Lowest level of a dodecomino with free, repulsive and attractive walls

· A · · · ·
· B · · · ·
· C · · · ·
· D E F G H
I J K L · ·

In the union of these 12 unit squares, a particle has the energy ∫|∇ψ|² + ∮αψ², so that ∂ψ/∂n + αψ = 0 on the boundary. Here α = −1 along the top of I and the right of ABC; α = 0.5 along the bottom of GH and the right of H; and α = 0 (free, or Neumann) on every other wall. Bound the lowest eigenvalue λ, in the continuum, and decide its sign. How does λ respond to a change of one wall?

Bounds are rounded outwards (lower ones down, upper ones up). Gaps come from the printed numbers.

A constant ψ gives λ ≤ (0.5×3 − 1×4)/12 = −5/24. Along a straight run of squares, the energy per unit probability is at least the lowest level of an interval with the same length and end coefficients.

direction | runs | length | α at the ends | level ≥
along x | A, B, C | 1 | −1, 0 | −1.440
along x | DEFGH | 5 | 0, 0.5 | 0.052
along x | IJKL | 4 | 0, 0 | 0
along y | ABCDJ | 5 | 0, 0 | 0
along y | EK, FL | 2 | 0, 0 | 0
along y | G, H | 1 | 0, 0.5 | 0.426
along y | I | 1 | −1, 0 | −1.440

No square's two runs are cheaper than A's, so slicing gives λ ≥ −1.44.

From above, try a piecewise bilinear ψ with these corner values:

 · 11 20  ·  ·  ·  ·
 · 10 18  ·  ·  ·  ·
 ·  7 13  ·  ·  ·  ·
 ·  4  3  1  0  0  0
 1  1  1  1  0  0  0
 1  1  1  0  0  ·  ·

Summed over A to L, ∫|∇ψ|² = (448 + 394 + 340 + 40 + 16 + 6 + 0 + 0 + 0 + 0 + 4 + 4)/6 = 626/3 and ∫ψ² = (8056 + 5380 + 1798 + 202 + 88 + 12 + 0 + 0 + 36 + 36 + 22 + 4)/36 = 7817/18. The integral of ψ² is 677 where α = −1 and 0 where α = 0.5. So λ ≤ −8430/7817 ≤ −1.078.

Hersch's method gives each shared edge its own number p, and adds p∫ψ² over that edge to the energy on one side and −p∫ψ² on the other, which changes nothing in total. Each square then separates into intervals with these Robin coefficients at their ends (α at walls), and λ is at least the lowest square's level. The table gives each interval's two coefficients and its ground state, with rounded constants and coordinates measured within the square, and adds up the exact levels, each rounded down.

square | x ends: ground state | y ends: ground state | level ≥
A | (0, −1): cosh(1.20x) | (0.195, 0): cos(0.428(1−y)) | −1.440 + 0.182 = −1.258
B | (0, −1): cosh(1.20x) | (0.492, −0.195): cos(0.427y − 0.86) | −1.440 + 0.182 = −1.258
C | (0, −1): cosh(1.20x) | (1.446, −0.492): sin(0.428y + 0.29) | −1.440 + 0.183 = −1.257
D | (0, 1.379): cos(0.962x) | (0.99, −1.446): cosh(1.48y + 0.81) | 0.925 − 2.179 = −1.254
E | (−1.379, 1.154): cosh(1.40(1−x) + 1.2) | (0.91, 0): cos(0.831(1−y)) | −1.947 + 0.690 = −1.257
F | (−1.154, 1.29): sinh(1.14(1−x) + 1.4) | (0.043, 0): cos(0.206(1−y)) | −1.299 + 0.042 = −1.257
G | (−1.29, 1.214): cosh(1.30(1−x) + 1.7) | (0.5, 0): cos(0.653(1−y)) | −1.681 + 0.426 = −1.255
H | (−1.214, 0.5): cosh(1.30(1−x) + 0.41) | (0.5, 0): cos(0.653(1−y)) | −1.683 + 0.426 = −1.257
I | (0, 0.195): cos(0.428x) | (0, −1): cosh(1.20y) | 0.182 − 1.440 = −1.258
J | (−0.195, 0.463): cos(0.404x + 0.45) | (0, −0.99): cosh(1.19y) | 0.162 − 1.420 = −1.258
K | (−0.463, 0.882): sin(0.0966(1−x) + 0.11) | (0, −0.91): cosh(1.12y) | 0.009 − 1.265 = −1.256
L | (−0.882, 0): cosh(1.10(1−x)) | (0, −0.043): cosh(0.209y) | −1.213 − 0.044 = −1.257

Hence λ ≥ −1.258, set by A, B, I and J. Subdividing tightens this. Each row below uses the optimal p on its grid for the lower bound, and Rayleigh–Ritz with piecewise biquadratic functions for the upper one. The best trial state's kinetic energy is 0.709. Graded parts grow as 1:3:5:… from both ends.

parts per side | numbers p | functions | lower | upper | gap/kinetic energy | time
1 | 13 | 71 | −1.257 | −1.240 | 2.4% | 8 ms
2 equal | 74 | 237 | −1.2503 | −1.2436 | 0.94% | 20 ms
4 graded | 340 | 857 | −1.2467 | −1.2448 | 0.27% | 40 ms
8 graded | 1448 | 3249 | −1.24553 | −1.24505 | 0.068% | 0.1 s
16 graded | 5968 | 12641 | −1.24522 | −1.24509 | 0.018% | 0.8 s

The attraction pulls λ below zero, which the constant trial state is the first to prove.

With a single wall changed, the same two methods give these enclosures of λ, for seven of the ten walls.

wall | α | lower | upper
right of ABC | −1 → 0 | −0.5400 | −0.5383
right of H | 0.5 → 0 | −1.246 | −1.245
top of I | −1 → 0 | −1.245 | −1.243
bottom of GH | 0.5 → 0 | −1.246 | −1.245
bottom of IJKL | 0 → ∞ | −1.244 | −1.242
top of EFGH | 0 → ∞ | −1.225 | −1.220
right of L | 0 → ∞ | −1.246 | −1.244